A sum of squares for an Anderson impurity model on a trigonal bipyramid

The operator cᵢσ removes an electron of spin σ, with nᵢσ = c†ᵢσcᵢσ and nᵢ = nᵢ↑ + nᵢ↓. Summing over both spins, over all sites and over the bonds 1–2, 1–3, 1–4, 1–5, 2–3, 2–4, 2–5, 3–4, 3–5, H = −Σ t(c†ᵢσcⱼσ + h.c.) + Σ U nᵢ↑nᵢ↓ + Σ ε nᵢ. There are N particles. Enclose the lowest eigenvalue E₀ for
  (a) t = 1 on 1–2, 1–3, 2–3 and 3 elsewhere; U = 4 on site 1 and 0 elsewhere; ε = −2 on site 1 and 0 elsewhere; N = 2
  (b) t = 1 on 1–2, 1–3, 2–3 and 2 elsewhere; U = 2 on site 1 and 0 elsewhere; ε = −2 on site 1 and 0 elsewhere; N = 5

Bounds are rounded outwards (lower ones down, upper ones up). Unless stated otherwise, percentages come from the rounded numbers as printed.

(a) The aim is to write the energy as a constant plus squares A†A, whose means cannot be negative. H is unchanged by complex conjugation, ↑ ↔ ↓ and the site permutations (2 3) and (4 5). Average the ground state over the group that these generate, and write ≃ between operators that then have equal means. Then H ≃ −4n₁↑ − 8c†₁↑c₂↑ − 24c†₁↑c₄↑ − 4c†₂↑c₃↑ − 48c†₂↑c₄↑ + 4n₁↑n₁↓. Take
  A₁ = 6n₃↑ − 5c†₃↑c₂↑ (a G condition, as squares of one-body operators are called)
    A₁†A₁ = 25n₂↑ + 36n₃↑ − 25n₂↑n₃↑ − (30c†₂↑c₃↑ + h.c.) ≃ 61n₂↑ − 60c†₂↑c₃↑ − 25n₂↑n₃↑
  A₂ = 4n₁↑ − 5c†₁↑c₃↑ (a G condition)
    A₂†A₂ = 16n₁↑ + 25n₃↑ − 25n₁↑n₃↑ − (20c†₁↑c₃↑ + h.c.) ≃ 16n₁↑ + 25n₂↑ − 40c†₁↑c₂↑ − 25n₁↑n₂↑
  A₃ = 9n₅↑ − 8c†₅↑c₁↑ (a G condition)
    A₃†A₃ = 64n₁↑ + 81n₅↑ − 64n₁↑n₅↑ − (72c†₁↑c₅↑ + h.c.) ≃ 64n₁↑ + 81n₄↑ − 144c†₁↑c₄↑ − 64n₁↑n₄↑
  A₄ = 10n₂↑ − 9c†₂↑c₄↑ (a G condition)
    A₄†A₄ = 100n₂↑ + 81n₄↑ − 81n₂↑n₄↑ − (90c†₂↑c₄↑ + h.c.) ≃ 100n₂↑ + 81n₄↑ − 180c†₂↑c₄↑ − 81n₂↑n₄↑
  (Σn − 2) ≃ −2 + 2n₁↑ + 4n₂↑ + 4n₄↑, whose mean is 0
Let W = 2A₁†A₁ + 6A₂†A₂ + 5A₃†A₃ + 8A₄†A₄ − 268(Σn − 2), and compare it with the energy term by term:
operator | coefficient in W | in 30H
c†₁↑c₂↑ | 6·(−40) = −240 | −240
c†₁↑c₄↑ | 5·(−144) = −720 | −720
c†₂↑c₃↑ | 2·(−60) = −120 | −120
c†₂↑c₄↑ | 8·(−180) = −1440 | −1440
n₁↑n₁↓ | 0 | 120
n₁↑ | 6·16 + 5·64 − 268·2 = −120 | −120
n₂↑ | 2·61 + 6·25 + 8·100 − 268·4 = 0 | 0
n₂↑n₃↑ | 2·(−25) = −50 | 0
n₁↑n₂↑ | 6·(−25) = −150 | 0
n₄↑ | 5·81 + 8·81 − 268·4 = −19 | 0
n₁↑n₄↑ | 5·(−64) = −320 | 0
n₂↑n₄↑ | 8·(−81) = −648 | 0
1 | −268·(−2) = 536 | 0
So 30H ≃ W − 536 + 19n₄↑ + 120n₁↑n₁↓ + 150n₁↑n₂↑ + 320n₁↑n₄↑ + 50n₂↑n₃↑ + 648n₂↑n₄↑. As ⟨W⟩ ≥ 0 and products of n's have means in [0, 1] and the other terms in [−½, ½], E₀ ≥ −268/15 ≥ −17.8667.

For an upper bound, fill the orbital (1, 1, 1, 1, 1) with both spins. Then γᵢⱼ = ⟨c†ᵢcⱼ⟩ for one spin is the sum of vᵢvⱼ/|v|² over the orbitals v, so γ₁₁ = γ₂₂ = γ₃₃ = γ₄₄ = γ₅₅ = γ₁₂ = γ₁₃ = γ₁₄ = γ₁₅ = γ₂₃ = γ₂₄ = γ₂₅ = γ₃₄ = γ₃₅ = 1/5. By Wick's theorem, ⟨nᵢnⱼ⟩ = γᵢᵢγⱼⱼ − γᵢⱼ², without the last term for opposite spins, so ⟨n₁↑n₁↓⟩ = 1/25. This gives −84·(1/5) = −84/5 from the hopping, 4·(1/25) = 4/25 from the interaction and −4·(1/5) = −4/5 from the site terms. So ⟨H⟩ = −17.44.

Hence −17.8667 ≤ E₀ ≤ −17.44, a gap of 2.5% of the energy that the trial state gains by hopping (16.8). Numerically (uncertified) E₀ ≈ −17.5147, so the lower bound has 82% of the slack. Of the unrounded lower bound's slack in the ground state, in shares rounded to add up, the squares in turn hold 3%, 4%, 8%, 1%, and the leftover terms 84%.

(b) Average as before. Then H ≃ −4n₁↑ − 8c†₁↑c₂↑ − 16c†₁↑c₄↑ − 4c†₂↑c₃↑ − 32c†₂↑c₄↑ + 2n₁↑n₁↓. Take
  A₁ = 2c₁↑ + 2c₂↑ + 2c₃↑ − 2c₄↑ − 3c₅↑
    A₁†A₁ = 4n₁↑ + 4n₂↑ + 4n₃↑ + 4n₄↑ + 9n₅↑ + (4c†₁↑c₂↑ + 4c†₁↑c₃↑ − 4c†₁↑c₄↑ − 6c†₁↑c₅↑ + 4c†₂↑c₃↑ − 4c†₂↑c₄↑ − 6c†₂↑c₅↑ − 4c†₃↑c₄↑ − 6c†₃↑c₅↑ + 6c†₄↑c₅↑ + h.c.) ≃ 4n₁↑ + 8n₂↑ + 13n₄↑ + 16c†₁↑c₂↑ − 20c†₁↑c₄↑ + 8c†₂↑c₃↑ − 40c†₂↑c₄↑ + 12c†₄↑c₅↑
  A₂ = 6c†₁↑ + 6c†₂↑ + 6c†₃↑ + 2c†₄↑ + 9c†₅↑
    A₂†A₂ = 193 − 36n₁↑ − 36n₂↑ − 36n₃↑ − 4n₄↑ − 81n₅↑ − (36c†₁↑c₂↑ + 36c†₁↑c₃↑ + 12c†₁↑c₄↑ + 54c†₁↑c₅↑ + 36c†₂↑c₃↑ + 12c†₂↑c₄↑ + 54c†₂↑c₅↑ + 12c†₃↑c₄↑ + 54c†₃↑c₅↑ + 18c†₄↑c₅↑ + h.c.) ≃ 193 − 36n₁↑ − 72n₂↑ − 85n₄↑ − 144c†₁↑c₂↑ − 132c†₁↑c₄↑ − 72c†₂↑c₃↑ − 264c†₂↑c₄↑ − 36c†₄↑c₅↑
  A₃ = c†₁↑ − n₁↓c†₁↑
    A₃†A₃ = 1 − n₁↑ − n₁↓ + n₁↑n₁↓ ≃ 1 − 2n₁↑ + n₁↑n₁↓
  (Σn − 5) ≃ −5 + 2n₁↑ + 4n₂↑ + 4n₄↑, whose mean is 0
Let W = 3A₁†A₁ + A₂†A₂ + 24A₃†A₃ + 12(Σn − 5):
operator | in W | in 12H
c†₁↑c₂↑ | 3·16 − 144 = −96 | −96
c†₁↑c₄↑ | 3·(−20) − 132 = −192 | −192
c†₂↑c₃↑ | 3·8 − 72 = −48 | −48
c†₂↑c₄↑ | 3·(−40) − 264 = −384 | −384
n₁↑n₁↓ | 24 | 24
n₁↑ | 3·4 − 36 + 24·(−2) + 12·2 = −48 | −48
n₂↑ | 3·8 − 72 + 12·4 = 0 | 0
n₄↑ | 3·13 − 85 + 12·4 = 2 | 0
c†₄↑c₅↑ | 3·12 − 36 = 0 | 0
1 | 193 + 24 + 12·(−5) = 157 | 0
So 12H ≃ W − 157 − 2n₄↑. Thus E₀ ≥ (−157 − 2)/12 = −53/4 = −13.25.

For an upper bound, take the product (unnormalized; a ket lists its sites' occupations 0, ↑, ↓ or 2, and its own creation operators stand in the order of those sites, ↑ before ↓):
  5|2↑0⟩ + 4|20↑⟩ − 5|↑20⟩ − 6|↑↑↓⟩ + 4|↑↓↑⟩ − 5|↑02⟩ + 2|↓↑↑⟩ − 2|02↑⟩ + 2|0↑2⟩ on sites 1, 3 and 5, with ⟨c†₁↑c₃↑⟩ = −26/155, ⟨c†₁↓c₃↓⟩ = ⟨n₁↓⟩ = 9/31, ⟨c†₁↑c₅↑⟩ = 32/155, ⟨c†₁↓c₅↓⟩ = ⟨c†₃↓c₅↓⟩ = 54/155, ⟨c†₃↑c₅↑⟩ = 14/31, ⟨n₁↑n₁↓⟩ = 41/155, ⟨n₁↑⟩ = 143/155
  |20⟩ + |↑↓⟩ − |↓↑⟩ + |02⟩ on sites 2 and 4, with ⟨c†₂↑c₄↑⟩ = ⟨c†₂↓c₄↓⟩ = 1/2
The blocks are created one after another. Between two of them, hopping has mean 0, and densities are independent. This gives −2·(−26/155) − 2·(9/31) − 4·(32/155) − 8·(54/155) − 8·(1/2) − 4·(14/31) = −1498/155 from the hopping, 2·(41/155) = 82/155 from the interaction and −2·(143/155) − 2·(9/31) = −376/155 from the site terms. So ⟨H⟩ = −1792/155 ≤ −11.5612.

Hence −13.25 ≤ E₀ ≤ −11.5612, a gap of 17% of the energy that the trial state gains by hopping (9.665). Numerically E₀ ≈ −12.8523, so the upper bound has 76% of the slack. The squares hold 57%, 5%, 25%, and the leftover terms 13%.